An image state outside a metal in a pressing field

The image charge is 1, and its plane lies β = 3 behind the wall, so v = 0.25/(z + 3). In atomic units H = −½ d²/dz² + V on the continuum z > 0, with a hard wall at 0 and V = −v + 0.01z. Enclose E, the third level.

Bounds are rounded outwards (lower ones down, upper ones up), and coefficients so as to lower each tangent and raise the parabola. Gaps and percentages come from the printed numbers.

Near 0, v ≈ 1/12 − (1/36)z, and far out v ≈ 0.25/z − 0.75/z². Since V ≥ −0.25/z, the Coulomb level with two nodes, n = 3, gives E ≥ −0.25²/(2·3²) = −1/288. V is convex in 1/z, so it lies above its tangent at z = 9, 0.1747 − 0.9507/z. Hence E ≥ 0.1747 − 0.9507²/(2·3²) ≥ 0.1244. V is concave in z², so it lies below the parabola 0.0493 + 0.0003881z² that touches at z = 14. Its frequency is ω = √0.0007762, so E ≤ 0.0493 + 5.5ω ≤ 0.2026.

Some values, each from the unrounded v:
z | z·v | V | tangent | parabola
0.4 | 0.0294 | −0.0695 | −2.20 | 0.0494
1 | 0.0625 | −0.0525 | −0.776 | 0.0497
3 | 0.125 | −0.0117 | −0.142 | 0.0528
7 | 0.175 | 0.0450 | 0.0389 | 0.0683
10 | 0.192 | 0.0808 | 0.0796 | 0.0881
20 | 0.217 | 0.189 | 0.127 | 0.205
30 | 0.227 | 0.292 | 0.143 | 0.399
70 | 0.240 | 0.697 | 0.161 | 1.95

Temple's E ≥ ⟨H⟩ − variance/(ρ − ⟨H⟩) needs a floor ρ under all but three levels. The tangent at z = 11, with n = 4, gives 0.2161 − 1.365²/(2·4²) ≥ 0.1578, which is below E. Counting nodes in a staircase below V gives ρ = 0.2311.

Lehmann's and Ritz's bounds from z (1 + αz)exp(−αz), with a geometric sequence of α chosen afresh in each row. The moments (uncertified) are Ritz's, and the variance is that of the mixture with the highest Temple bound. Gaps are relative to the last ⟨v⟩.
functions | first α | ratio | ⟨z⟩ | ⟨v⟩ | variance | lower | upper | gap/⟨v⟩ | seconds, given the α
3 | 0.28 | 1.2 | 14.7 | 0.0204 | 0.0020 | 0.139 | 0.200 | 3.2 | 0.01
4 | 0.3 | 1.3 | 14.4 | 0.0189 | 8.4e-4 | 0.169 | 0.191 | 1.1 | 0.01
5 | 0.4 | 1.2 | 12.7 | 0.0204 | 4.8e-4 | 0.1767 | 0.1861 | 0.49 | 0.02
7 | 0.3 | 1.2 | 13.3 | 0.0192 | 5.9e-5 | 0.18367 | 0.18454 | 0.045 | 0.02
10 | 0.2 | 1.2 | 13.2 | 0.0193 | 2.0e-5 | 0.18410 | 0.18423 | 0.0067 | 0.1
14 | 0.3 | 1.2 | 13.1 | 0.0194 | 1.0e-6 | 0.184172 | 0.184188 | 8.3e-4 | 0.04
19 | 0.2 | 1.2 | 13.1 | 0.0193 | 4.6e-8 | 0.18418525 | 0.18418619 | 4.9e-5 | 0.06

So 0.18418525 ≤ E ≤ 0.18418619. Half of the variance comes from z < 12 with three functions, and from z < 18 with 19. Relative to ⟨v⟩, the earlier lower bounds fall short of the best upper one by 972% (Coulomb) and 310% (tangent).

Varying the pressing field:
the pressing field | tangent | parabola | lower | upper
0.0035 | 0.0561 | 0.09693 | 0.085911 | 0.085921
0.007 | 0.0955 | 0.158 | 0.142618 | 0.142628
0.01 | 0.1244 | 0.2026 | 0.184185 | 0.184187
0.014 | 0.1592 | 0.2558 | 0.233841 | 0.233855
0.028 | 0.2618 | 0.4121 | 0.380051 | 0.380079